Freezing one spin at a time: a lower bound for a 16-site piece of the square lattice in the attractive Hubbard model

The sites, with one orbital each, lie on a square grid:

 1   2   3   4
 5   6   7   8
     9  10  11  12
    13  14  15  16

The 23 nearest-neighbour bonds are 1–2–3–4, 5–6–7–8, 9–10–11–12, 13–14–15–16, 1–5, 2–6, 3–7, 4–8, 6–9, 7–10, 8–11, 9–13, 10–14, 11–15 and 12–16. The Hamiltonian is H = −t Σ hᵢⱼ + U Σ nᵢ↑nᵢ↓, where hᵢⱼ = Σσ (c†ᵢσ cⱼσ + h.c.) hops along a bond. Here t = 1 and U = −4, so energies are in units of t.

We bound E₀, the lowest energy of this finite lattice model with 14 electrons, from below using only 16×16 matrices.

Bounds are rounded outwards (lower ones down, upper ones up), unless marked “about”. Gaps and percentages come from the printed numbers.

The one-electron levels are ±3.161, ±2.384, ±1.864, ±1.560, ±0.926, ±0.598, ±0.403 and ±0.205, so 14 free electrons close a shell below a gap of 0.198. Minimizing the one-body part and the interaction separately gives about −49.79. From above, the best determinant found gives −36.983 and a matrix-product state of bond dimension 200 gives E₀ ≤ −38.713, a correlation energy of 1.730.

Every multiplet has a state with seven electrons of each spin. Write H = H↑ + H↓, where H↑ has the up spins' one-body terms and half of the interaction. The down electrons don't move in H↑ (a Falicov–Kimball model), so its minimum is found by freezing them on seven sites, lowering those by 2, and filling the lowest seven levels. H↓ has the same minimum. There are 11,440 patterns, in 5,720 symmetry classes, and all were bounded in interval arithmetic in 0.4 s. These are the lowest eight and the highest two. A bond is cut if just one of its ends holds a frozen electron.

frozen on | equivalent patterns | bonds cut | moving electrons there | energy ≥
{1, 3, 6, 8, 10, 13, 16} | 2 | 20 | 5.53 | −20.1242
{1, 3, 6, 8, 10, 13, 15} | 2 | 21 | 5.60 | −20.1174
{1, 3, 6, 8, 10, 12, 15} | 2 | 21 | 5.61 | −20.1034
{2, 4, 5, 7, 9, 11, 14} | 2 | 21 | 5.62 | −20.0793
{1, 3, 6, 8, 10, 12, 13} | 2 | 20 | 5.55 | −20.0298
{1, 3, 6, 8, 12, 13, 15} | 2 | 19 | 5.53 | −20.0046
{1, 3, 6, 10, 12, 13, 15} | 2 | 20 | 5.58 | −20.0045
{2, 4, 5, 7, 9, 12, 14} | 2 | 19 | 5.52 | −20.0022
{1, 4, 5, 8, 12, 13, 16} | 2 | 9 | 4.76 | −18.6653
{1, 4, 5, 8, 9, 10, 11} | 2 | 10 | 5.10 | −18.6463

With {1, 3, 6, 8, 10, 13, 16} frozen, the filled levels are −4.252, −3.391, −3.096, −2.792, −2.332, −2.193 and −2.068, and the next is −0.619. Before rounding, the filled levels add up to the table's first energy, so E₀ ≥ 2×(−20.1242) = −40.2484. That closes 86% of the distance from −49.79 to the upper bound and leaves 89% of the correlation energy.

Nothing yet makes the frozen and the moving electrons share one density, as the two spins do at Sᶻ = 0 in any multiplet. Adding Σ wᵢ(nᵢ↑ − nᵢ↓) to H↑ and subtracting it from H↓ leaves H unchanged, and keeps the halves mirror images. A moving electron now pays wᵢ and a frozen one −wᵢ. The table gives mean densities per spin and site for the pattern above, each rounded on its own, and tuned values of w, with w₁ = 0.

equivalent sites | frozen | moving | trial state | w
1, 16 | 1 | 0.78 | 0.47 | 0
2, 15 | 0 | 0.16 | 0.39 | −0.04
3, 14 | 1/2 | 0.49 | 0.50 | −0.1
4, 13 | 1/2 | 0.49 | 0.41 | 0.03
5, 12 | 0 | 0.14 | 0.39 | 0.18
6, 11 | 1/2 | 0.49 | 0.45 | −0.02
7, 10 | 1/2 | 0.48 | 0.42 | −0.25
8, 9 | 1/2 | 0.49 | 0.47 | −0.15

lowest patterns now | bonds cut | filled levels' sum ≥ | Σw over the pattern | energy ≥
{2, 4, 5, 7, 9, 11, 14} | 21 | −20.4297 | −0.35 | −20.0797
{1, 3, 6, 8, 10, 13, 15} | 21 | −20.6095 | −0.53 | −20.0795
{1, 3, 6, 8, 10, 12, 15} | 21 | −20.4595 | −0.38 | −20.0795
{1, 3, 6, 8, 12, 13, 15} | 19 | −20.1785 | −0.1 | −20.0785
{1, 3, 6, 8, 10, 13, 16} | 20 | −20.5677 | −0.49 | −20.0777
{2, 4, 5, 7, 9, 12, 14} | 19 | −20.2275 | −0.15 | −20.0775

So E₀ ≥ 2×(−20.0797) = −40.1594, and the gap shrinks by 6%, to 84% of the correlation energy. For other U and electron numbers N the same steps give:

U | N | a lowest pattern at w = 0 | bonds cut | E₀ ≥ | with tuned w | E₀ ≤ (determinant)
0.5 | 14 | {2, 5, 6, 7, 11, 12, 15} | 12 | −20.472 | −20.374 | −20.246
2 | 14 | {2, 4, 5, 7, 9, 12, 15} | 19 | −17.396 | −17.228 | −15.654
4 | 14 | {1, 4, 8, 10, 12, 13, 15} | 16 | −14.730 | −14.515 | −11.355
8 | 14 | {1, 4, 5, 9, 12, 14, 15} | 13 | −12.170 | −11.706 | −7.549
16 | 14 | {1, 4, 5, 8, 12, 13, 16} | 9 | −10.512 | −9.899 | −5.911
−4 | 8 | {3, 6, 11, 14} | 14 | −25.554 | −25.309 | −22.831
−4 | 10 | {1, 3, 6, 11, 14} | 16 | −30.634 | −30.403 | −27.619
−4 | 12 | {1, 3, 6, 11, 14, 16} | 18 | −35.652 | −35.332 | −32.324
−4 | 16 | {1, 3, 6, 8, 10, 12, 13, 15} | 23 | −44.991 | −44.991 | −41.658
−4 | 18 | {2, 3, 5, 6, 8, 10, 12, 13, 15} | 20 | −48.249 | −48.160 | −45.001
−4 | 20 | {2, 4, 5, 7, 8, 9, 10, 12, 13, 15} | 18 | −51.652 | −51.332 | −48.324